Sobolev's inequality for an ellipsoidal well

A particle in three dimensions has H = −∇² − λv (ħ²/2m = 1), with v = e^(−s)/s and s² = 3x² + 2y² + 2yz + 4z². Enclose the coupling λ* above which it binds.

Bounds are rounded outwards (lower ones down, upper ones up). Their gap and ratio come from the rounded numbers as printed.

Sobolev's inequality ∫|∇ψ|² ≥ 3(π/2)^(4/3)‖ψ‖₆² and Hölder's exclude binding while λ(∫v^(3/2))^(2/3) ≤ 3(π/2)^(4/3). The form s² has the matrix [[3, 0, 0], [0, 2, 1], [0, 1, 4]], with determinant 21 and trace 9. As ∫s²v^(3/2) ds = √6·√π/9, ∫v^(3/2) = 4π·(√6·√π/9)/√21 = 4√14·π^(3/2)/63, and λ* ≥ 3(567π/512)^(1/3) > 4.54.

For a trial function f(s), cut off far out, |∇s|² averages to a third of the trace. Here f = (1 − e^(−3s/2))/s has ∫s²f′² ds = 3/4 and ∫s²vf² ds = ln(25/16), so λ* ≤ 3·(3/4)/(ln(25/16)) = 9/(4 ln(25/16)) < 5.05.

So 4.54 ≤ λ* ≤ 5.05, a gap of 10% of the upper bound. The bounds' ratio is 1.11, of which a factor 1.09 is the arithmetic over the geometric mean of the matrix's eigenvalues.